The order of the low levels of He₃⁴⁺ (triangle with sides R and 3R/2 at 90°, R = 1.25 bohr)

Two electrons move in the continuum around fixed nuclei: He(1) is a distance R from He(2) and He(3) is 3R/2 from it, at an angle of 90°, where R = 1.25. In atomic units Ĥ = h₁ + h₂ + 1/r₁₂, with h = −∇²/2 − 2/r_He(1) − 2/r_He(2) − 2/r_He(3). Energies omit the nuclear repulsion, 4/1.25 + 4/1.875 + 4/2.2535 ≈ 7.108. The point group is Cs, with He(1) at (1.04, 0, 0), He(2) at (0.04, −0.75, 0) and He(3) at (−1.08, 0.75, 0). Levels are numbered 1¹A′, 2¹A′, … in each sector. How much of their order can be proved?

Bounds are rounded outwards (lower ones down, upper ones up). Gaps come from the printed numbers.

The states of h below −1.52 are counted by the eigenvalues above 1 of its Birman–Schwinger kernel. Expanding that in 1518 Sturmians, with a bound on the rest, shows that eigenvalue number 13 is at most 0.944, so there are only 12: 9×a′ + 3×a″. Gaussian orbitals |i⟩ approximate those, and 3×a″ + 8×a′ more allow for correlation. Bounds on their residuals prove h ≥ Σ eᵢ|i⟩⟨i| − 1.52(1 − P), where P projects on all 23. These are the main ones used below, with their radius about the centre of charge, their mean inverse distance from each kind of centre (which shows where they sit) and their e:

orbital | √⟨r²⟩ | ⟨1/r_He(1)⟩ | ⟨1/r_He(2)⟩ | ⟨1/r_He(3)⟩ | e
1a′ | 1.03 | 1.36 | 1.58 | 0.57 | −5.013
2a′ | 1.42 | 0.80 | 0.63 | 1.73 | −3.965
3a′ | 1.29 | 1.29 | 1.41 | 0.71 | −3.686
1a″ | 1.60 | 0.69 | 0.74 | 0.54 | −2.581
4a′ | 1.7 | 0.76 | 0.71 | 0.72 | −2.389

Without repulsion a configuration has its bare energy, the sum of its e. A state with an electron outside P is only known to lie above −5.013 − 1.52 = −6.533, a ceiling on every bound from these orbitals. Bazley's projection restores part of the repulsion: by Cauchy–Schwarz, 1/r₁₂ is at least the operator that is (Q r₁₂ Q)⁻¹ on a set Q of configurations and 0 elsewhere, so that replacement lowers every level. Here Q holds all 529 products, and the true Ĥ in the same space gives upper bounds (7.2 s). Each gap is relative to the level's distance below the one-electron ion at −5.011.

level | leading configuration (uncertified) | its bare energy | lower | upper | gap
1¹A′ | (1a′)² 93% | −5.013 − 5.013 = −10.026 | −9.047 | −8.997 | 1.3%
1³A′ | 1a′ 2a′ 97% | −5.013 − 3.965 = −8.978 | −8.441 | −8.433 | 0.23%
2¹A′ | 1a′ 2a′ 87% | −5.013 − 3.965 = −8.978 | −8.313 | −8.287 | 0.79%
2³A′ | 1a′ 3a′ 97% | −5.013 − 3.686 = −8.699 | −8.022 | −8.006 | 0.53%
3¹A′ | 1a′ 3a′ 77% | −5.013 − 3.686 = −8.699 | −7.642 | −7.562 | 3.1%
4¹A′ | (2a′)² 46% | −3.965 − 3.965 = −7.930 | −7.167 | −7.127 | 1.9%
3³A′ | 2a′ 3a′ 99% | −3.965 − 3.686 = −7.651 | −7.142 | −7.133 | 0.42%
1³A″ | 1a′ 1a″ 98% | −5.013 − 2.581 = −7.594 | −6.997 | −6.979 | 0.91%
1¹A″ | 1a′ 1a″ 94% | −5.013 − 2.581 = −7.594 | −6.915 | −6.876 | 2.1%
5¹A′ | 2a′ 3a′ 46% | −3.965 − 3.686 = −7.651 | −6.812 | −6.742 | 4.0%
4³A′ | 1a′ 4a′ 97% | −5.013 − 2.389 = −7.402 | −6.807 | −6.784 | 1.3%

The same calculation puts every other level at −6.714 or above, so exactly 6·1 + 5·3 = 21 states lie lower, counting each level's spin and spatial degeneracy. The proved order is 1¹A′ < 1³A′ < 2¹A′ < 2³A′ < 3¹A′ < {4¹A′, 3³A′} < 1³A″ < 1¹A″ < {5¹A′, 4³A′}, with overlapping enclosures in braces.

Separate Temple–Lehmann bounds with correlated Gaussians narrow 1¹A′ to [−9.002095, −9.001797], 1³A′ to [−8.434039, −8.433680], 2³A′ to [−8.0082, −8.0070] and 1³A″ to [−6.98508, −6.98377].

Where one configuration makes up at least half of both a triplet and a singlet of the same symmetry, the best of these enclosures test Hund's rule. The means are those of the pure configuration in each spin:

configuration | levels | ⟨r₁₂⟩ | ⟨1/r₁₂⟩ | singlet − triplet | lower level
1a′ 2a′ | 1³A′, 2¹A′ | 1.99, 1.70 | 0.563, 0.781 | [0.120680, 0.147039] | triplet
1a′ 3a′ | 2³A′, 3¹A′ | 1.63, 1.17 | 0.701, 1.24 | [0.3650, 0.4462] | triplet
1a′ 1a″ | 1³A″, 1¹A″ | 1.82, 1.62 | 0.641, 0.793 | [0.06877, 0.10908] | triplet